Bounds without integrals for an oscillator with a non-polynomial term in three dimensions

(a) A particle in three dimensions has H = −∇² + V with V = r² + 6/√(1 + r²) (ħ²/2m = 1). E₀ is its lowest energy. Enclose E₀ between the extremes of local energies.
(b) As in (a), with V = r² + 10/√(1 + r²).

Bounds are rounded outwards (lower ones down, upper ones up). Gaps and percentages come from the rounded numbers as printed.

(a) The ground state has no node, so work among radial states. Here ∇²ψ = ψ″ + 2ψ′/r, with weight r². Put y = 1/√(1 + r²) ∈ (0, 1], so that y′ = −ry³, r² = 1/y² − 1 and V = 1/y² − 1 + 6y.

The positive function φ = exp(−∫W dr) has the local energy U = Hφ/φ = V + div W − W², where div W = W′ + 2W/r. Barta's inequality gives E₀ ≥ inf U. If φ has finite energy, its energy is an average of U, so E₀ ≤ sup U too.

With W = r(a + by²), U = (1 − a²)/y² + a² − 2ab + 3a − 1 + 6y + (2ab − b² + b)y² + (b² + 2b)y⁴, and inf U is largest near a = 0.862 and b = −0.587. For W = r(22/25 − 3y²/5),
  div W = 66/25 − 3y²/5 − 6y⁴/5 and W² = 484/(625y²) − 1144/625 + 177y²/125 − 9y⁴/25
  U = 141/(625y²) + 2169/625 + 6y − 252y²/125 − 21y⁴/25
  y²(U − 109/16) = 141/625 − 33421y²/10000 + 6y³ − 252y⁴/125 − 21y⁶/25 = (y − 1/2)²[(1 − y)(381/500 + 2163y/500 + 42y²/25 + 21y³/25) + 531/5000] + (19/1250)(y − 3/4)² ≥ 0
so E₀ ≥ 109/16 > 6.812.

The same form can make sup U small instead. For W = r(1 − y²),
  div W = 3 − y² − 2y⁴ and W² = 1/y² − 3 + 3y² − y⁴
  U = 5 + 6y − 4y² − y⁴
  1407/200 − U = 407/200 − 6y + 4y² + y⁴ = (y² − 2/5)² + (24/5)(y − 5/8)² ≥ 0
so E₀ ≤ 1407/200 = 7.035. Here W → ∞ as r → ∞, so φ decays.

So 6.812 ≤ E₀ ≤ 7.035, a gap of 13% of the zero-point energy (1.66). Numerically (uncertified) E₀ ≈ 6.9014. On the same scale the lower bound misses it by 5.4%, and the upper by 8.0%.

(b) Put y = 1/√(1 + r²) ∈ (0, 1], so that y′ = −ry³, r² = 1/y² − 1 and V = 1/y² − 1 + 10y.

With W = r(a + by²), U = (1 − a²)/y² + a² − 2ab + 3a − 1 + 10y + (2ab − b² + b)y² + (b² + 2b)y⁴, and inf U is largest near a = 0.822 and b = −1.10. For W = r(4/5 − 16y²/15),
  div W = 12/5 − 16y²/15 − 32y⁴/15 and W² = 16/(25y²) − 176/75 + 128y²/45 − 256y⁴/225
  U = 9/(25y²) + 281/75 + 10y − 176y²/45 − 224y⁴/225
  y²(U − 457/50) = 9/25 − 809y²/150 + 10y³ − 176y⁴/45 − 224y⁶/225 = (y − 1/2)²[(1 − y)(238/225 + 1496y/225 + 448y²/225 + 224y³/225) + 31/270] + (128/675)(y − 19/32)² ≥ 0
so E₀ ≥ 457/50 = 9.14.

The same form can make sup U small instead. For W = r(1 − 5y²/3),
  div W = 3 − 5y²/3 − 10y⁴/3 and W² = 1/y² − 13/3 + 55y²/9 − 25y⁴/9
  U = 19/3 + 10y − 70y²/9 − 5y⁴/9
  142/15 − U = 47/15 − 10y + 70y²/9 + 5y⁴/9 = (y − 3/5)²(607/90 + 2y/3 + 5y²/9) + (49/30)(y − 23/35)² ≥ 0
so E₀ ≤ 142/15 < 9.467. Here W → ∞ as r → ∞, so φ decays.

With W = r(a + by + ky²), U = (1 − a²)/y² − 2ab/y + a² − 2ak − b² + 3a − 1 + (2ab − 2bk + 2b + 10)y + (2ak + b² − k² + k)y² + (2bk + b)y³ + (k² + 2k)y⁴, and inf U is largest near a = 1.00, b = −0.565 and k = −0.696. For W = r(1 − 11y/20 − 7y²/10),
  div W = 3 − 11y/10 − 7y²/10 − 11y³/20 − 7y⁴/5 and W² = 1/y² − 11/(10y) − 839/400 + 187y/100 + 127y²/80 − 77y³/100 − 49y⁴/100
  U = 11/(10y) + 1639/400 + 703y/100 − 183y²/80 + 11y³/50 − 91y⁴/100
  y(U − 46/5) = 11/10 − 2041y/400 + 703y²/100 − 183y³/80 + 11y⁴/50 − 91y⁵/100 = (y − 1/2)²[(1 − y)(87/20 + 8y/5 + 91y²/100) + 1/25] + (1/16)(y − 1/5)² ≥ 0
so E₀ ≥ 46/5 = 9.2.

So 9.200 ≤ E₀ ≤ 9.467, a gap of 18% of the zero-point energy (1.51). Numerically (uncertified) E₀ ≈ 9.2782. On the same scale the lower bounds 9.140 and 9.200 miss it by 9.2% and 5.2%, and the upper by 13%.